A sum of squares for the cluster model in a field on a graph of five sites and seven bonds

Each site has a spin ½ with Pauli matrices X, Y, Z, and a string is a product of these. Enclose the lowest eigenvalue E₀ of
  (a) H = −3X₁Z₂Z₃Z₄ − 3Z₁X₂Z₅ − 3Z₁X₃Z₄Z₅ − 3Z₁Z₃X₄Z₅ − 3Z₂Z₃Z₄X₅ − 2X₁ − 2X₂ − 2X₃ − 2X₄ − 2X₅
  (b) H = −X₁Z₂Z₃Z₄ − Z₁X₂Z₅ − Z₁X₃Z₄Z₅ − Z₁Z₃X₄Z₅ − Z₂Z₃Z₄X₅ − 2X₁ − 2X₂ − 2X₃ − 2X₄ − 2X₅

Bounds are rounded outwards (lower ones down, upper ones up). Unless stated otherwise, percentages come from the rounded numbers as printed.

(a) Giving each term its own lowest eigenvalue, E₀ ≥ −25. The aim is to write the energy as a constant plus squares A†A, whose means cannot be negative. H is unchanged by the site permutations (1 5) and (3 4). Average the ground state over the group that these generate, and write ≃ between operators that then have equal means. Then H ≃ −6X₁Z₂Z₃Z₄ − 3Z₁X₂Z₅ − 6Z₁Z₃X₄Z₅ − 4X₁ − 2X₂ − 4X₃. In A†A, two strings with real coefficients leave a cross term only if they commute, and a relative factor i reverses that. Take
  A₁ = 4Z₁X₂Z₅ − 2Z₁X₃Z₄Z₅ − 2X₂X₃Z₄ − Z₁X₄Z₅
    A₁² = 25 − 16X₂X₃Z₄ − 16Z₁X₃Z₄Z₅ − 8X₂X₄ + 8Z₁X₂Z₅ ≃ 25 − 16X₂Z₃X₄ − 16Z₁Z₃X₄Z₅ − 8X₂X₃ + 8Z₁X₂Z₅
  A₂ = 4 − 3Z₂Z₃Z₄X₅ − X₂ − 2X₃
    A₂² = 30 − 24Z₂Z₃Z₄X₅ − 8X₂ − 16X₃ + 4X₂X₃ ≃ 30 − 24X₁Z₂Z₃Z₄ − 8X₂ − 16X₃ + 4X₂X₃
  A₃ = 2Z₁Z₃X₄Z₅ − Y₃Y₄ − iZ₁Z₃X₄Y₅ − X₂Z₃X₄
    A₃†A₃ = 7 − 4Z₁X₃Z₄Z₅ − 4X₅ − 4Z₁X₂Z₅ + 2X₂X₃Z₄ ≃ 7 − 4Z₁Z₃X₄Z₅ − 4X₁ − 4Z₁X₂Z₅ + 2X₂Z₃X₄
Let W = A₁² + 2A₂² + 8A₃†A₃, and compare it with the energy term by term:
operator | coefficient in W | in 8H
X₁Z₂Z₃Z₄ | 2·(−24) = −48 | −48
Z₁X₂Z₅ | 8 + 8·(−4) = −24 | −24
Z₁Z₃X₄Z₅ | −16 + 8·(−4) = −48 | −48
X₁ | 8·(−4) = −32 | −32
X₂ | 2·(−8) = −16 | −16
X₃ | 2·(−16) = −32 | −32
X₂Z₃X₄ | −16 + 8·2 = 0 | 0
X₂X₃ | −8 + 2·4 = 0 | 0
1 | 25 + 2·30 + 8·7 = 141 | 0
So 8H ≃ W − 141. As ⟨W⟩ ≥ 0, E₀ ≥ −141/8 = −17.625.

For an upper bound, start from the state with X₁Z₂Z₃Z₄ = Z₂Z₃Z₄X₅ = Z₁X₂Z₅ = Z₁Z₃X₄Z₅ = Z₁X₃Z₄Z₅ = 1. With c = cos θ and s = sin θ, U = exp(iθG/2) has U†PU = cP + i·sPG if P anticommutes with G. Apply U in turn for
  G = Y₁X₂Z₅, c₁ = 12/13, s₁ = −5/13
  G = X₁Y₂Z₃Z₄, c₂ = 24/25, s₂ = −7/25
  G = Z₂Z₃Y₄X₅, c₃ = 40/41, s₃ = −9/41
  G = Z₂Y₃Z₄X₅, c₄ = 40/41, s₄ = −9/41
Only products of the fixed strings have nonzero means in the starting state, so ⟨X₁Z₂Z₃Z₄⟩ = ⟨Z₂Z₃Z₄X₅⟩ = c₂c₃c₄ = 1536/1681, ⟨Z₁X₂Z₅⟩ = c₁ = 12/13, ⟨Z₁X₃Z₄Z₅⟩ = c₁c₃ = 480/533, ⟨Z₁Z₃X₄Z₅⟩ = c₁c₄ = 480/533, ⟨X₁⟩ = ⟨X₅⟩ = −s₁ = 5/13, ⟨X₂⟩ = −s₂c₃c₄ = 448/1681, ⟨X₃⟩ = −c₂c₃s₄ = 1728/8405, ⟨X₄⟩ = −c₂s₃c₄ = 1728/8405. This gives ⟨H⟩ = −3·(1536/1681) − 3·(12/13) − 3·(480/533) − 3·(480/533) − 3·(1536/1681) − 2·(5/13) − 2·(448/1681) − 2·(1728/8405) − 2·(1728/8405) − 2·(5/13) ≤ −16.5489.

Hence −17.625 ≤ E₀ ≤ −16.5489, a gap of 6.5% of the trial energy's depth below the spectrum's mean (at 0). Numerically (uncertified) E₀ ≈ −16.7576, so the lower bound has 81% of the slack. Of the unrounded lower bound's slack in the ground state, in shares rounded to add up, the squares in turn hold 20%, 63%, 17%.

(b) Term by term, E₀ ≥ −15. Average as before. Then H ≃ −2X₁Z₂Z₃Z₄ − Z₁X₂Z₅ − 2Z₁Z₃X₄Z₅ − 4X₁ − 2X₂ − 4X₃. Take
  A₁ = 2 − 9Z₁X₂Z₅ + 4iY₁X₂Z₅ + 4iZ₁X₂Y₅ + 2X₂X₃Z₄
    A₁†A₁ = 121 − 36Z₁X₂Z₅ + 8X₂X₃Z₄ − 72X₁ − 72X₅ − 36Z₁X₃Z₄Z₅ + 32X₁X₅ ≃ 121 − 36Z₁X₂Z₅ + 8X₂Z₃X₄ − 144X₁ − 36Z₁Z₃X₄Z₅ + 32X₁X₅
  A₂ = 9X₁Z₂Z₃Z₄ − 4X₁X₅ − 8iX₁Y₂Z₃Z₄ − iZ₁Y₃X₄Z₅
    A₂†A₂ = 162 − 72Z₂Z₃Z₄X₅ − 144X₂ − 18Y₁Z₂X₃Y₄Z₅ ≃ 162 − 72X₁Z₂Z₃Z₄ − 144X₂ − 18Y₁Z₂Y₃X₄Z₅
  A₃ = 4 − Z₂Z₃Z₄X₅ − 4X₃ − iZ₁Y₃X₄Z₅
    A₃†A₃ = 34 − 8Z₂Z₃Z₄X₅ − 32X₃ + 2Z₁Z₂X₃Y₄Y₅ − 8Z₁Z₃X₄Z₅ ≃ 34 − 8X₁Z₂Z₃Z₄ − 32X₃ + 2Y₁Z₂Y₃X₄Z₅ − 8Z₁Z₃X₄Z₅
Let W = 2A₁†A₁ + A₂†A₂ + 9A₃†A₃:
operator | in W | in 72H
X₁Z₂Z₃Z₄ | −72 + 9·(−8) = −144 | −144
Z₁X₂Z₅ | 2·(−36) = −72 | −72
Z₁Z₃X₄Z₅ | 2·(−36) + 9·(−8) = −144 | −144
X₁ | 2·(−144) = −288 | −288
X₂ | −144 | −144
X₃ | 9·(−32) = −288 | −288
X₂Z₃X₄ | 2·8 = 16 | 0
X₁X₅ | 2·32 = 64 | 0
Y₁Z₂Y₃X₄Z₅ | −18 + 9·2 = 0 | 0
1 | 2·121 + 162 + 9·34 = 710 | 0
So 72H ≃ W − 710 − 16X₂Z₃X₄ − 64X₁X₅. As ⟨W⟩ ≥ 0 and no string's mean exceeds 1 in size, E₀ ≥ (−710 − 16 − 64)/72 = −395/36 ≥ −10.9723.

For an upper bound, start from the state with X₁ = X₂ = X₃ = X₄ = X₅ = 1. Apply U in turn for
  G = X₁Z₂Z₃Y₄, c₁ = 24/25, s₁ = 7/25
  G = Y₁X₂Z₅, c₂ = 24/25, s₂ = 7/25
Then ⟨X₁Z₂Z₃Z₄⟩ = ⟨Z₂Z₃Z₄X₅⟩ = s₁ = 7/25, ⟨Z₁X₂Z₅⟩ = s₂ = 7/25, ⟨Z₁X₃Z₄Z₅⟩ = ⟨Z₁Z₃X₄Z₅⟩ = 0, ⟨X₁⟩ = ⟨X₅⟩ = c₂ = 24/25, ⟨X₂⟩ = ⟨X₃⟩ = ⟨X₄⟩ = c₁ = 24/25. This gives ⟨H⟩ = −7/25 − 7/25 − 7/25 − 2·(24/25) − 2·(24/25) − 2·(24/25) − 2·(24/25) − 2·(24/25) = −10.44.

Hence −10.9723 ≤ E₀ ≤ −10.44, a gap of 5.1% of the trial energy's depth below the spectrum's mean (at 0). Numerically E₀ ≈ −10.6412, so the lower bound has 62% of the slack. The squares hold 22%, 9%, 11%, and the leftover terms 58%.